Weighted clusters for the spin-1/2 ring-exchange model on the triangle-decorated triakis triangular lattice, J = (1, 1, 1, 1, 1), K = 0.3

Spins 1/2 sit on the infinite triakis triangular lattice with an extra site joined to both ends of every bond. Its 2D cell has twelve sites (A, B1, B2, C1 to C3, D1 to D6), and A(1,0) is A shifted by (1,0) cells. Each cell's 27 bonds form five symmetry classes:
class 1, J₁ = 1: A–A(1,0), A–A(0,1), A–A(1,−1) (original bonds, making a connected net)
class 2, J₂ = 1: A–C1, A–C1(1,0), A–C2, A–C2(0,−1), A–C3, A–C3(1,−1) (making a connected net)
class 3, J₃ = 1: A–B1, A–B1(−1,0), A–B1(0,−1), A–B2, A–B2(1,0), A–B2(0,1) (original bonds, making a connected net)
class 4, J₄ = 1: A–D1, A–D2, A–D3(−1,0), A–D4, A–D5(1,0), A–D6 (making six-arm stars)
class 5, J₅ = 1: B1–D2, B1–D3, B1–D4(0,1), B2–D1, B2–D5, B2–D6(0,−1) (making three-arm stars)
H = Σ J Sᵢ·Sⱼ + K Σ R counts each bond once, with K = 0.3 and ħ = 1. Each cell has a term R on the rings A–A(0,1)–A(1,0)–C1(1,0), A–A(0,1)–C3(1,0)–A(1,0), A–A(1,−1)–A(1,0)–C1(1,0), A–A(1,−1)–C2(1,−1)–A(1,0), A–A(1,0)–A(0,1)–C2 and A–A(1,0)–A(1,−1)–C3(1,−1). It is the cyclic permutation of the four spins plus its inverse. Bound the ground-state energy per site, e.

Bounds are rounded outwards (lower ones down, upper ones up). Gaps and percentages come from the printed numbers.

Let c₁, c₂, c₃, c₄, c₅ be the means of ⟨S·S⟩ over each class and r that of ⟨R⟩ over the rings. Then e = 0.25 c₁ + 0.5 c₂ + 0.5 c₃ + 0.5 c₄ + 0.5 c₅ + 0.15 r. One bond has S·S = −3/4, 1/4 at total spin 0, 1, with levels −0.75, 0.25. R lies between −2 and 2. Term by term, e ≥ −(9/4) × 0.75 − (1/2) × 0.6 = −1.9875.

Any state bounds e from above. These repeat a unit along the given cell vectors, perhaps with commuting or disjoint gates on top, so that interval arithmetic can evaluate them on the infinite lattice.
optimized unit | repeated by | e ≤
24 unentangled spins | (1,0) (1,−2) | −0.2958
one 16-site and two 4-site clusters | (1,0) (1,−2) | −0.4104
one 12-site cluster joined by two 4-site gates | (1,0) (0,1) | −0.4479

For Anderson's cluster bound, spread one cell's total couplings, 3 for c₁, 6 for c₂, 6 for c₃, 6 for c₄, 6 for c₅ and 1.8 for r, over the matching terms in a cluster, to make an operator W. Averaged over its symmetry copies, ⟨W⟩ = 12e in the ground state, so e ≥ λ/12 for its lowest eigenvalue λ. The weights can be tuned, and other terms added with weights that cancel over equivalent places, since neither changes that average. These are five of 37 clusters tried with tuned weights, each the best trade-off of bound and simplicity in its size range, except IV, picked as a weaker contrast:
I, B1 with its six neighbours and one further site: B1, D2, A, A(1,0), A(0,1), D3, D4(0,1), C3(1,0)
II, B1 with its six neighbours and three further sites: B1, A, A(1,0), A(0,1), D2, D3, D4(0,1), C2, C1(1,0), C3(1,0)
III, B1 with its six neighbours and six further sites: B1, A, A(1,0), A(0,1), D2, D3, D4(0,1), C2, C1(1,0), C3(1,0), A(1,1), A(1,−1), A(−1,1)
IV, C1 with its two neighbours and ten further sites: C1, A, A(−1,0), B2, B1(−1,0), A(0,−1), A(−1,1), D6(0,−1), D4(−1,1), D1, D5, D2(−1,0), D3(−1,0)
V, a tetrahedron with ten of its 54 neighbours: A, B1, A(1,0), A(0,1), D3, C1(1,0), C3(1,0), D2, D4(0,1), B2(1,0), B2(1,1), A(1,1), A(1,−1), C2

The table has certified lower bounds on e, with the number of free weights in brackets. The gap is from a row's best bound to the best trial state's energy, relative to 0.4854, that state's depth below the infinite-temperature energy 0.0375.
cluster | sites | bonds by class | equal weights | tuned weights | added pair terms | added four-site terms | gap | seconds
I | 8 | 3+2+3+3+3 | −0.7713 | −0.7292 (4) | −0.7125 (7) | −0.6844 (42) | 49% | 0.3
II | 10 | 3+6+3+3+3 | −0.6839 | none free | none free | none free | 49% | <0.1
III | 13 | 9+6+3+3+3 | −0.6344 | −0.6313 (2) | −0.6312 (3) | −0.6281 (6) | 37% | 3
IV | 13 | 5+2+6+6+6 | −0.7311 | −0.6905 (4) | −0.6709 (7) | not run | 46% | 1
V | 14 | 7+6+9+3+3 | −0.7579 | −0.6388 (13) | −0.6313 (29) | not run | 38% | 7
On III, tuned weights close 1.7% of the gap from −0.6344, added pair terms 0.054% and added four-site terms 1.7%. The 13 sites of III beat the 14 of V by 0.0032.

Number the sites of III from 1 to 13. Each row's terms share its weight evenly.
for | terms | equal weight | mean in a ground state of that W | tuned weight
c₁ | 2–3, 2–4, 3–4 | 1 | 0.108 | 0.9
c₁ | 2–12, 2–13, 3–11, 3–12, 4–11, 4–13 | 2 | 0.008 | 2.1
c₂ | 2–8, 2–9, 3–9, 3–10, 4–8, 4–10 | 6 | −0.391 | 6
c₃ | 1–2, 1–3, 1–4 | 6 | −0.010 | 6
c₄ | 2–5, 3–6, 4–7 | 6 | −0.198 | 6
c₅ | 1–5, 1–6, 1–7 | 6 | −0.381 | 6
r | 2–3–4–8, 2–4–3–9, 2–4–10–3 | 0.9 | −1.170 | 0.6
r | 2–12–3–9, 4–11–3–10, 13–2–8–4 | 0.9 | −0.895 | 1.2
Equal weights let r be −1.170 on 2–3–4–8 but −0.895 on the equivalent 2–12–3–9. Tuning gives these two terms the weights 0.20 and 0.40, and both means become −1.060 in a mixture of the tuned W's lowest states. For total Sᶻ = 1/2, 3/2, 5/2, 7/2, 9/2, W's lowest levels are −7.5782, −7.5496, −7.4710, −6.6376, −3.1915, and no other sector goes below the least of them. With these rounded weights, interval Cholesky factorization proves W ≥ −7.5782, so e ≥ −0.6316. The table's −0.6313 comes from a separate certificate, with the weights tuned to seven decimals.

The best lower bound is the table's entry for III with added four-site terms, whose certificate isn't printed. So −0.6281 ≤ e ≤ −0.4479, which is 0.1521 to 0.3323 below the unentangled state's −0.2958.
uncertified mean | optimum of cluster III | best trial state | difference × coefficient in e
c₁ | 0.0950 | 0.1258 | 0.0077
c₂ | −0.3820 | −0.3128 | 0.0346
c₃ | 0.0028 | 0.0246 | 0.0109
c₄ | −0.2377 | −0.1421 | 0.0478
c₅ | −0.3750 | −0.3955 | −0.0103
r | −1.0389 | −0.4431 | 0.0894
The last column adds up to 0.1801, which differs from cluster III's gap of 0.1802 owing to rounding.

Retuning cluster III, without added terms, at other values of K gives these bounds, beside some of its uncertified means:
K | e ≥ | r
−0.3 | −0.5307 | 0.49
−0.1 | −0.4938 | 0.10
0.1 | −0.5363 | −0.77
0.5 | −0.7411 | −1.13
0.7 | −0.8556 | −1.16
1.1 | −1.0909 | −1.19
Used as a trial state at another K, the original ground state has energy e + (0.5 r)(K − 0.3), which can't be below that row's bound. Since e ≤ −0.4479, K = 1.1 gives r ≥ (−1.0909 + 0.4479)/0.4 ≥ −1.608 and K = −0.1 gives r ≤ (−0.4938 + 0.4479)/(−0.2) ≤ 0.230.